Two equal rooms joined by one door

The hard box 0 < x < 22, 0 < y < 11 has a thin hard wall at x = 11, open for 3 < y < 5. Bound the lowest levels of the continuum −∇².

Bounds, including those on the lowest level's shift, are rounded outwards (lower ones down, upper ones up). Gaps and the shift come from the printed numbers.

Without the wall, the first levels are 5π²/484 = 0.1020 and 2π²/121 = 0.16313396. With the door shut, the first is 2π²/121 = 0.16313396. At energy E, the mode sin qy with q = mπ/11 has κ = √(q² − E), and with unit value at the wall and zero at both ends, its slope drops there by D = 2κ coth 11κ.

Weinstein's method lowers the levels by relaxing ψ = 0 on the wall to the single condition ∫gψ dy = 0. Take g = 1 on (0, 2.75), 9 on (2.75, 3), 12 on (5, 5.25) and 2 on (5.25, 11), so that G = ∫g sin qy dy = [1 + 8 cos(11q/4) − 9 cos(3q) + 12 cos(5q) − 10 cos(21q/4) − 2 cos(11q)]/q. At E = 0.156:

m | κ | D | G | G²/D ≤
1 | 0.272824i | −3.857 | 13.1565 | −44.87
2 | 0.41264 | 0.8255 | −2.337 | 6.62
3 | 0.7603 | 1.521 | 2.399 | 3.79
4 | 1.072 | 2.144 | 0.119 | 0.01
5 | 1.3723 | 2.745 | 3.813 | 5.30
6 | 1.6675 | 3.335 | −2.043 | 1.26
7 | 1.960 | 3.920 | −2.642 | 1.79
8 | 2.2504 | 4.501 | −1.750 | 0.69
9 | 2.540 | 5.080 | 5.018 | 4.96
10 | 2.8286 | 5.657 | 3.762 | 2.51

The later terms add at most 11.91, for a total of at most −6.03. A negative total means that the constraint removes the one level below E, so λ₁ ≥ 0.156. From above, let ψ solve −∇²ψ = Eψ in each room. Across the door it is piecewise linear, with 0 at the ends and 5 at 3.5, 6 at 4 and 6 at 4.5. Its transform is F = [−10 sin(3q) + 8 sin(7q/2) + 2 sin(4q) + 12 sin(9q/2) − 12 sin(5q)]/q². At E = 0.16:

m | κ | D | F | F²D ≤
1 | 0.280059i | −9.179 | 7.6974 | −543.8
2 | 0.40776 | 0.8157 | 6.121 | 30.6
3 | 0.7577 | 1.515 | −2.417 | 8.9
4 | 1.070 | 2.140 | −7.384 | 116.7
5 | 1.371 | 2.742 | −3.444 | 32.6
6 | 1.6663 | 3.333 | 3.655 | 44.6
7 | 1.959 | 3.918 | 5.381 | 113.5
8 | 2.2495 | 4.499 | 0.9429 | 4.0
9 | 2.539 | 5.078 | −3.264 | 54.1
10 | 2.828 | 5.656 | −2.7216 | 41.9

The later terms add at most 83.1, for a total of at most −13.8. This has the sign of ∫|∇ψ|² − Eψ², so λ₁ ≤ 0.16. With several functions of each kind the sums become matrices, whose negative eigenvalues count the levels. The first row below starts afresh, with a constant g on each piece of wall and a single hat function in each door, and later rows subdivide these, most finely near the wall's tips. Levels that the first row already fixes to within 0.05% are left out.

functions g, ψ | λ₁ | λ₃ | λ₄ | λ₁'s gap/shift | time
2, 1 | 0.1522 to 0.1605 | 0.349 to 0.395 | 0.4060 to 0.4079 | 224% | 80 ms
8, 5 | 0.15897 to 0.15966 | 0.3872 to 0.3904 | 0.4066 to 0.4078 | 19% | 0.1 s
16, 9 | 0.15933 to 0.15948 | 0.3887 to 0.3895 | 0.4076 to 0.4078 | 4.0% | 0.2 s
32, 19 | 0.159407 to 0.159422 | 0.3891 to 0.3892 | 0.4077 to 0.4078 | 0.40% | 0.2 s

The shift of λ₁ from the shut room is 0.003711 to 0.003727, and the table divides by the first. This shift is also the splitting from the lowest odd state, since that ignores the door.